Building the Kantorovich potential of five electrons on 8 sites of a honeycomb lattice

A finite lattice model has five electrons, at most two per site. Along two unit vectors at 60°, the sites are A (2,0), B (2,1), C (3,1), D (0,2), E (1,2), F (1,3), G (2,3), H (0,4):

    A
     B C
  D E
     F G
    H

The Coulomb pair energy 60/r is rounded to w = 60, 35, 30, 23, 20, 17 at squared distances r² = 1, 3, 4, 7, 9, 12. A pair on one site has w = 180. The mean occupations are ρ = A 0.8, B 1, C 0.8, D 0.2, E 0.4, F 0.2, G 0.6, H 1. A plan is a mixture of configurations (lists of occupied sites) with these means, and V is the least mean repulsion of any plan. No quantum state with these occupations has less.

The pair energies are
    A   B   C   D   E   F   G   H
A 180  60  35  30  35  23  20  17
B     180  60  35  60  35  30  23
C         180  23  35  30  35  20
D             180  60  35  23  30
E                 180  60  35  35
F                     180  60  60
G                         180  35
H                             180

Given any potential u on the sites, call a configuration's repulsion minus its sum of u its net energy. If c is the lowest of the 504 net energies, averaging gives V ≥ c + Σ u_i ρ_i. Start from the Hartree potential Σ_j w_ij ρ_j, rounded: u = A 286, B 355, C 298, D 188, E 268, F 240, G 248, H 286. The lowest is ABCGH, with c = 335 − 286 − 355 − 298 − 248 − 286 = −1138, so V ≥ −1138 + 1449.8 = 311.8.

If every lowest configuration has at most k electrons in a set S, but ρ(S) > k, raising u on S by δ gains δ(ρ(S) − k), until a fuller configuration ties. Each step scans many sets for an S with a large gain. It lists the configurations that are lowest, then one that ties with them soonest and its present net energy.
1. S = DEF has ρ = 0.8 but gets none from ABCGH. ABCEH has 1 there, at 380 − 286 − 355 − 298 − 268 − 286 = −1113, so δ = 25. Now u = (286, 355, 298, 213, 293, 265, 248, 286), c = −1138, V ≥ 331.8.
2. S = DEFG has ρ = 1.4 but gets 1 from ABCEH, ABCGH. ABEGH has 2 there, at 350 − 286 − 355 − 293 − 248 − 286 = −1118, so δ = 20. Now u = (286, 355, 298, 233, 313, 285, 268, 286), c = −1158, V ≥ 339.8.
3. S = D has ρ = 0.2 but gets none from ABCEH, ABCGH, ABEGH. BCDGH has 1 there, at 314 − 355 − 298 − 233 − 268 − 286 = −1126, so δ = 32. Now u = (286, 355, 298, 265, 313, 285, 268, 286), c = −1158, V ≥ 346.2.
4. S = F has ρ = 0.2 but gets none from ABCEH, ABCGH, ABEGH, BCDGH. ABCFH has 1 there, at 363 − 286 − 355 − 298 − 285 − 286 = −1147, so δ = 11. Now u = (286, 355, 298, 265, 313, 296, 268, 286), c = −1158, V ≥ 348.4.

The lowest configurations can now be mixed into ρ, and such a plan attains the bound:
probability | configuration | repulsion | sum of u
0.2 | ABCEH | 60 + 35 + 35 + 17 + 60 + 60 + 23 + 35 + 20 + 35 = 380 | 1538
0.2 | ABCFH | 60 + 35 + 23 + 17 + 60 + 35 + 23 + 30 + 20 + 60 = 363 | 1521
0.2 | ABCGH | 60 + 35 + 20 + 17 + 60 + 30 + 23 + 35 + 20 + 35 = 335 | 1493
0.2 | ABEGH | 60 + 35 + 20 + 17 + 60 + 30 + 23 + 35 + 35 + 35 = 350 | 1508
0.2 | BCDGH | 60 + 35 + 30 + 23 + 23 + 35 + 20 + 23 + 30 + 35 = 314 | 1472
Hence V = 0.2·380 + 0.2·363 + 0.2·335 + 0.2·350 + 0.2·314 = 348.4, which is 375.92 below the mean field, ½Σ_ij w_ij ρ_i ρ_j = 724.32. Relative to that 375.92, the gap was 9.7% initially, 4.4% after step 1, 2.3% after step 2 and 0.59% after step 3.

Other starting points would have given:
trial potential | u, rounded | lowest | V ≥ | gap
zero | 0, 0, 0, 0, 0, 0, 0, 0 | ACDGH | 268 | 21%
the Fermi–Amaldi potential, 4/5 of Σ_j w_ij ρ_j | 228, 284, 238, 151, 214, 192, 198, 228 | ABCGH | 316.8 | 8.4%
the potential of ρ less the one unit of charge nearest the site (its own first) | 130, 175, 142, 114, 160, 156, 121, 106 | ACEGH | 332.2 | 4.3%